A sum of squares for a compass model on an infinite decorated chain of three sites per cell

Each site has a spin ½ with Pauli matrices X, Y, Z, and a string is a product of these. H is the sum of h over all shifts of the site numbers by multiples of 3. Enclose the ground-state energy per cell, e₀, for
  (a) h = −Z₁Z₂ − X₁X₃ − X₁X₄ − Z₂Z₄ − X₂X₅ − Y₃Y₄
  (b) h = Z₁Z₂ + X₁X₃ + Y₁Y₄ + Z₂Z₄ + X₂X₅ + X₃X₄
  (c) h = −2Y₁Y₂ − 2Z₁Z₃ − 4Z₁Z₄ − 2X₂X₄ − Z₂Z₅ − 4X₃X₄

Bounds are rounded outwards (lower ones down, upper ones up). Unless stated otherwise, percentages come from the rounded numbers as printed.

(a) Giving each term its own lowest eigenvalue, e₀ ≥ −6. The aim is to write the energy as a constant plus squares A†A, whose means cannot be negative. H is unchanged by shifts. Average the ground state over them, and write ≃ between operators that then have equal means. In A†A, two strings with real coefficients leave a cross term only if they commute, and a relative factor i reverses that. Take
  A₁ = 8 − 3X₁X₄ − 3Z₂Z₄ − 3Y₃Y₄ − Z₄Z₅ − 3X₄X₆
    A₁² = 101 − 48X₁X₄ − 48Z₂Z₄ − 48Y₃Y₄ − 16Z₄Z₅ − 48X₄X₆ + 18X₁X₆ + 6Z₂Z₅ ≃ 101 − 48X₁X₄ − 48Z₂Z₄ − 48Y₃Y₄ − 16Z₁Z₂ − 48X₁X₃ + 18X₁X₆ + 6Z₂Z₅
  A₂ = 2X₁X₄ − 2X₄X₆ + iY₁Z₂X₄
    A₂†A₂ = 9 − 8X₁X₆ − 4Z₁Z₂
  A₃ = 2 − Z₁Z₂ − 2X₂X₅
    A₃² = 9 − 4Z₁Z₂ − 8X₂X₅
Let W = A₁² + 2A₂†A₂ + 6A₃², and compare it with the energy term by term:
operator | coefficient in W | in 48h
Z₁Z₂ | −16 + 2·(−4) + 6·(−4) = −48 | −48
X₁X₃ | −48 | −48
X₁X₄ | −48 | −48
Z₂Z₄ | −48 | −48
X₂X₅ | 6·(−8) = −48 | −48
Y₃Y₄ | −48 | −48
X₁X₆ | 18 + 2·(−8) = 2 | 0
Z₂Z₅ | 6 | 0
1 | 101 + 2·9 + 6·9 = 173 | 0
So 48h ≃ W − 173 − 2X₁X₆ − 6Z₂Z₅. As ⟨W⟩ ≥ 0 and no string's mean exceeds 1 in size, e₀ ≥ (−173 − 2 − 6)/48 = −181/48 ≥ −3.7709.

For an upper bound, take the state (unnormalized, with Z = 1 on ↑), repeated every three sites:
  4|↑↑↑⟩ + 3|↑↑↓⟩ − 4|↑↓↑⟩ − 5|↑↓↓⟩ − 5|↓↑↑⟩ − 4|↓↑↓⟩ + 3|↓↓↑⟩ + 4|↓↓↓⟩ on sites 3, 4 and 5, with ⟨X₃⟩ = −32/33, ⟨X₄⟩ = −31/33, ⟨Z₄⟩ = ⟨Z₅⟩ = 0, ⟨X₅⟩ = 32/33, ⟨Y₃Y₄⟩ = ⟨Z₄Z₅⟩ = 8/33
A term's mean is the product of its parts' means in the blocks. This gives ⟨h⟩ = −8/33 − (−31/33)·(−32/33) − (−31/33)·(−31/33) − (32/33)·(32/33) − 8/33 = −3505/1089 ≤ −3.2185.

Hence −3.7709 ≤ e₀ ≤ −3.2185, a gap of 17% of the trial energy's depth below the spectrum's mean (at 0). A ring of 12 sites gives −3.369 (uncertified). Of the unrounded lower bound's slack in that ring, in shares rounded to add up, the squares in turn hold 34%, 11%, 31%, and the leftover terms 24%.

(b) Term by term, e₀ ≥ −6. Average as before. Take
  A₁ = 5 + 2Y₁Y₄ + 2Z₂Z₄ + 2X₃X₄ + Z₄Z₅ + 2X₄X₆
    A₁² = 42 + 20Y₁Y₄ + 20Z₂Z₄ + 20X₃X₄ + 10Z₄Z₅ + 20X₄X₆ + 4Z₂Z₅ + 8X₃X₆ ≃ 42 + 20Y₁Y₄ + 20Z₂Z₄ + 20X₃X₄ + 10Z₁Z₂ + 20X₁X₃ + 4Z₂Z₅ + 8X₃X₆
  A₂ = 2 + 2X₂X₅ − iZ₁Y₂X₅
    A₂†A₂ = 9 + 8X₂X₅ + 4Z₁Z₂
Let W = 2A₁² + 5A₂†A₂:
operator | in W | in 40h
Z₁Z₂ | 2·10 + 5·4 = 40 | 40
X₁X₃ | 2·20 = 40 | 40
Y₁Y₄ | 2·20 = 40 | 40
Z₂Z₄ | 2·20 = 40 | 40
X₂X₅ | 5·8 = 40 | 40
X₃X₄ | 2·20 = 40 | 40
Z₂Z₅ | 2·4 = 8 | 0
X₃X₆ | 2·8 = 16 | 0
1 | 2·42 + 5·9 = 129 | 0
So 40h ≃ W − 129 − 8Z₂Z₅ − 16X₃X₆. Thus e₀ ≥ (−129 − 8 − 16)/40 = −3.825.

For an upper bound, start from the uniform mixture with X₁X₃ = X₃X₄ = X₂X₅ = −1, repeated every three sites. With c = cos θ and s = sin θ, U = exp(iθG/2) has U†PU = cP + i·sPG if P anticommutes with G. Apply U, with all its repeats, in turn for
  G = X₃Y₄Z₅, c₁ = 24/25, s₁ = 7/25
  G = Z₂Y₄X₆, c₂ = 40/41, s₂ = 9/41
Only products of the fixed strings have nonzero means in the starting state, so ⟨Z₁Z₂⟩ = −s₁c₂ = −56/205, ⟨X₁X₃⟩ = ⟨X₃X₄⟩ = −c₁c₂ = −192/205, ⟨Y₁Y₄⟩ = 0, ⟨Z₂Z₄⟩ = −c₁s₂ = −216/1025, ⟨X₂X₅⟩ = −c₁²c₂² = −36864/42025. This gives ⟨h⟩ = −56/205 − 192/205 − 216/1025 − 36864/42025 − 192/205 ≤ −3.2342.

Hence −3.825 ≤ e₀ ≤ −3.2342, a gap of 18% of the trial energy's depth below the spectrum's mean (at 0). A ring of 12 sites gives −3.440. The squares hold 33%, 34%, and the leftover terms 33%.

(c) Term by term, e₀ ≥ −15. Average as before. Take
  A₁ = 3 − 2Z₂Z₅ − 2X₂X₃
    A₁² = 17 − 12Z₂Z₅ − 12X₂X₃
  A₂ = X₂ − 4X₄ + 2X₃ − 2iZ₁Y₄ + iZ₄Y₅ − iY₄Z₆
    A₂†A₂ = 27 − 8X₂X₄ + 4X₂X₃ − 16X₃X₄ − 16Z₁Z₄ − 8Y₄Y₅ − 8Z₄Z₆ + 4Z₁Z₆ ≃ 27 − 8X₂X₄ + 4X₂X₃ − 16X₃X₄ − 16Z₁Z₄ − 8Y₁Y₂ − 8Z₁Z₃ + 4Z₁Z₆
Let W = A₁² + 3A₂†A₂:
operator | in W | in 12h
Y₁Y₂ | 3·(−8) = −24 | −24
Z₁Z₃ | 3·(−8) = −24 | −24
Z₁Z₄ | 3·(−16) = −48 | −48
X₂X₄ | 3·(−8) = −24 | −24
Z₂Z₅ | −12 | −12
X₃X₄ | 3·(−16) = −48 | −48
X₂X₃ | −12 + 3·4 = 0 | 0
Z₁Z₆ | 3·4 = 12 | 0
1 | 17 + 3·27 = 98 | 0
So 12h ≃ W − 98 − 12Z₁Z₆. Thus e₀ ≥ (−98 − 12)/12 = −55/6 ≥ −9.1667.

For an upper bound, take the state, repeated every three sites:
  7|↑↑↓⟩ + |↑↓↑⟩ + |↓↓↓⟩ on sites 3, 4 and 5, with ⟨Z₃⟩ = 49/51, ⟨X₄⟩ = ⟨X₅⟩ = 0, ⟨Z₄⟩ = 47/51, ⟨Z₅⟩ = −49/51, ⟨X₃X₄⟩ = ⟨Y₄Y₅⟩ = 14/51
This gives ⟨h⟩ = −2·(14/51) − 2·(47/51)·(49/51) − 4·(47/51)·(47/51) − (−49/51)·(−49/51) − 4·(14/51) = −6709/867 ≤ −7.7381.

Hence −9.1667 ≤ e₀ ≤ −7.7381, a gap of 18% of the trial energy's depth below the spectrum's mean (at 0). A ring of 12 sites gives −8.202. The squares hold 27%, 45%, and the leftover terms 28%.